Entropy of a four-state model with exclusions up to second neighbours on the square lattice

Each site of the infinite square lattice is in one of the states a, b, c, d. Horizontal, vertical and diagonal neighbours may not form the pair cd, in either order. All allowed configurations have weight 1. Bound κ = lim Z^(1/N), where Z sums these weights on a rectangle of N sites with free boundaries. The entropy per site is ln κ.

Bounds are rounded outwards (lower ones down, upper ones up), and the gaps between them come from the printed numbers.

Let λₙ and μₙ be the growth factors of Z per row on an open strip and on a cylinder, with rows of n sites. Building Z column by column instead uses a matrix S that is symmetric, because the weights are mirror symmetric. Rayleigh's principle for S, with half of a strip as trial vector, gives κ^(n−m) ≥ λₙ/λₘ for odd m < n, and tr Sⁿ gives κⁿ ≤ μₙ for even n (Calkin–Wilf).

Each growth factor is the top eigenvalue of a transfer matrix T. Rows equivalent under spatial symmetry, exchanging c with d or exchanging a with b form one class, as do those joined by a slash, which continue alike. Entry (i, j) sums the weights of all rows of class j that can follow one of class i. Rows that are forbidden, or that nothing can follow, are left out.

Strip of 1, on a, c: T = [2 2; 2 1], so λ₁ = (3 + √17)/2 ≈ 3.5616.
Strip of 2, on aa/ab, ac/cc: T = [4 10; 4 5], so λ₂ = (9 + √161)/2 ≈ 10.844. Closing it changes nothing, so μ₂ = λ₂.
Strip of 3, on aaa/aab/aba, aac/abc, aca/acb/acc/cac/ccc, cad: T = [8 16 22 4; 8 12 11 2; 8 8 11 0; 8 8 0 2] maps (54, 38, 32, 23) to (1836, 1286, 1088, 782), so 1286/38 ≤ λ₃ ≤ 782/23. Numerically, λ₃ ≈ 33.949.
Cylinder of 3, on aaa/aab, aac/abc/acc/ccc: T = [8 38; 8 19], so μ₃ = (27 + √1337)/2 ≈ 31.783.
Strip of 4, on aaaa/aaab/aaba/aabb/abab/abba, aaac/aabc/abac/abbc, aaca/aacb/aacc/abca/abcb/abcc, acac/acbc/acca/accb/accc/caac/cabc/cacc/cccc, acad/acbd/cadd, caad/cabd: T = [16 32 48 50 24 8; 16 24 36 25 12 4; 16 24 24 25 6 4; 16 16 24 25 0 0; 16 16 12 0 6 4; 16 16 24 0 12 4] maps (33, 23, 20, 17, 12, 15) to (3482, 2429, 2117, 1801, 1268, 1580), so 1580/15 ≤ λ₄ ≤ 1801/17. Numerically, λ₄ ≈ 105.71.
Cylinder of 4, on aaaa/aaab/aabb/abab, aaac/aabc/abac, aacc/abcc/acac/acbc/accc/cccc, acad/acbd: T = [16 64 66 16; 16 40 33 4; 16 32 33 0; 16 16 0 4] maps (18, 11, 10, 5) to (1732, 1078, 970, 484), so 1732/18 ≤ μ₄ ≤ 1078/11. Numerically, μ₄ ≈ 97.187.

Each eigenvalue lies between a Rayleigh quotient and the largest ratio (Tv)ᵢ/vᵢ of a positive vector (Collatz–Wielandt), and what follows uses those enclosures unrounded, or the exact values. The table takes the best m, and gives the least gap so far in ln κ over the entropy, Δ ≈ 1.14 per site. The time at n = 5 includes finding μ₅.
n | m | κ ≥ | κ ≤ | gap/Δ | time
2 | 1 | 3.0448 | 3.2931 | 6.9% | <0.01 s
3 | 1 | 3.0873 | – | 5.7% | <0.01 s
4 | 3 | 3.1138 | 3.1399 | 0.73% | <0.01 s
5 | 3 | 3.1155 | – | 0.68% | 0.02 s
6 | 5 | 3.1166 | 3.1224 | 0.16% | 0.08 s
7 | 5 | 3.1167 | – | 0.16% | 0.08 s
8 | 7 | 3.1167 | 3.1185 | 0.051% | 2 s
9 | 7 | 3.1168 | – | 0.048% | 2 s

Parity matters here: λ₃/λ₂ = 3.131 exceeds κ.

Altogether 3.1168 ≤ κ ≤ 3.1185, so 1.13680 ≤ ln κ ≤ 1.13736. With activities exp(∓0.1) for state a, μ₈ gives κ ≤ 3.0125 and κ ≤ 3.2354. By convexity, with κ ≥ 3.1168, its share ρ of the sites obeys 0.340 ≤ ρ ≤ 0.374.